Classical spins with Dzyaloshinskii–Moriya terms on the square lattice, with J₁ and D₁

The infinite square lattice consists of the integer points (x, y), with metric R² = x² + y². Each site has a classical unit vector S in three dimensions, and each pair of class 1 has the energy J₁ S·S′ + D₁ n·(S×S′). For the separation (x, y) from S to S′, n is the shortest integer vector along (x, y, 0).

class | R² | example | pairs per site
1 | 1 | (0,0) to (1,0) | 2

Bound the ground-state energy per site, E₀, for (J₁, D₁) = (−4, −3), (5, −4), (5, 4) and (−1, 1).

Decimal bounds are rounded outwards (lower ones down, upper ones up). Gaps come from the printed bounds.

The Luttinger–Tisza method relaxes |S| = 1 on every site to ⟨|S|²⟩ = 1 on average. The energy is then a quadratic form in Fourier modes, so E₀ ≥ min λ(k), where λ is the lowest eigenvalue of Λ = ½ Σ M e^(ik·r), summed over the separations r, with M the matrix of a bond S·MS′. Here k·r = ux + vy. The nonzero upper entries are
Λ(x,x) = Λ(y,y) = Λ(z,z) = J₁(cos u + cos v)
Λ(x,z) = −D₁ i sin v
Λ(y,z) = D₁ i sin u

Symmetric points of the zone, with some exact eigenvalues, are:
k₁ = (0°, 0°): 2J₁ (×3)
k₂ = (180°, 0°): 0 (×3)
k₃ = (180°, 180°): −2J₁ (×3)

For (−4, −3), the largest singular value of M is 5 in class 1, so term by term E₀ ≥ −2·5 = −10.
In floating point, λ = −8, 0, 8 at the symmetric points. The least found is −9.0554, at k = (27.9°, 27.9°). A grid of N steps along each reciprocal period misses at most B(2π/N)²/8, where B sums bounds on Λ's second derivatives in those phases. With B = 14, the grids N = 8, 64, 8192 (refined only where needed, in interval arithmetic) have the least λ = −8.9497, −9.0553, −9.05538, and so prove E₀ ≥ −10.03, −9.073, −9.0554.
Coplanar spins at azimuth k·r on the site at r, with k = (27.9°, 27.9°), all at polar angle 90° (as whenever none is given), turning right-handedly about (1,1,0) and averaged over a common phase, have energies per site, coupling by coupling, of (−7.07013, −1.98526) and E ≤ −9.0553. So −9.0554 ≤ E₀ ≤ −9.0553. Relative to the size of the upper bound, the gaps were 10% (terms) and 0.0011% (Luttinger–Tisza, all from the grid and rounding).

For (5, −4), the largest singular value of M is √41 in class 1, so term by term E₀ ≥ −2·√41 ≥ −12.81.
Here λ = 10, 0, −10 at the symmetric points. The least found is −11.4891, at k = (150.5°, 150.5°). With B = 18, the grids N = 8, 64, 8192 have the least λ = −11.3640, −11.4858, −11.4891, and so prove E₀ ≥ −12.8, −11.508, −11.4892.
Coplanar spins with k = (150.5°, 150.5°), turning right-handedly about (1,1,0) and averaged over a common phase, have energies (−8.70356, −2.78557) and E ≤ −11.4891. So −11.4892 ≤ E₀ ≤ −11.4891. The gaps were 11% (terms) and 0.00087% (Luttinger–Tisza, all from the grid and rounding).

For (5, 4), the largest singular value of M is √41 in class 1, so term by term E₀ ≥ −2·√41 ≥ −12.81.
Here λ = 10, 0, −10 at the symmetric points. The least found is −11.4891, at k = (150.5°, 150.5°). With B = 18, the grids N = 8, 64, 8192 have the least λ = −11.3640, −11.4858, −11.4891, and so prove E₀ ≥ −12.8, −11.508, −11.4892.
Coplanar spins with k = (−150.5°, 150.5°), turning right-handedly about (1,−1,0) and averaged over a common phase, have energies (−8.70356, −2.78557) and E ≤ −11.4891. So −11.4892 ≤ E₀ ≤ −11.4891. The gaps were 11% (terms) and 0.00087% (Luttinger–Tisza, all from the grid and rounding).

For (−1, 1), the largest singular value of M is √2 in class 1, so term by term E₀ ≥ −2·√2 ≥ −2.83.
Here λ = −2, 0, 2 at the symmetric points. The least found is −2.4495, at k = (35.3°, 35.3°). With B = 4, the grids N = 8, 64, 8192 have the least λ = −2.4142, −2.4486, −2.44949, and so prove E₀ ≥ −2.73, −2.4535, −2.4495.
Coplanar spins with k = (−35.3°, 35.3°), turning right-handedly about (1,−1,0) and averaged over a common phase, have energies (−1.63228, −0.81721) and E ≤ −2.4494. So −2.4495 ≤ E₀ ≤ −2.4494. The gaps were 16% (terms) and 0.0041% (Luttinger–Tisza, all from the grid and rounding).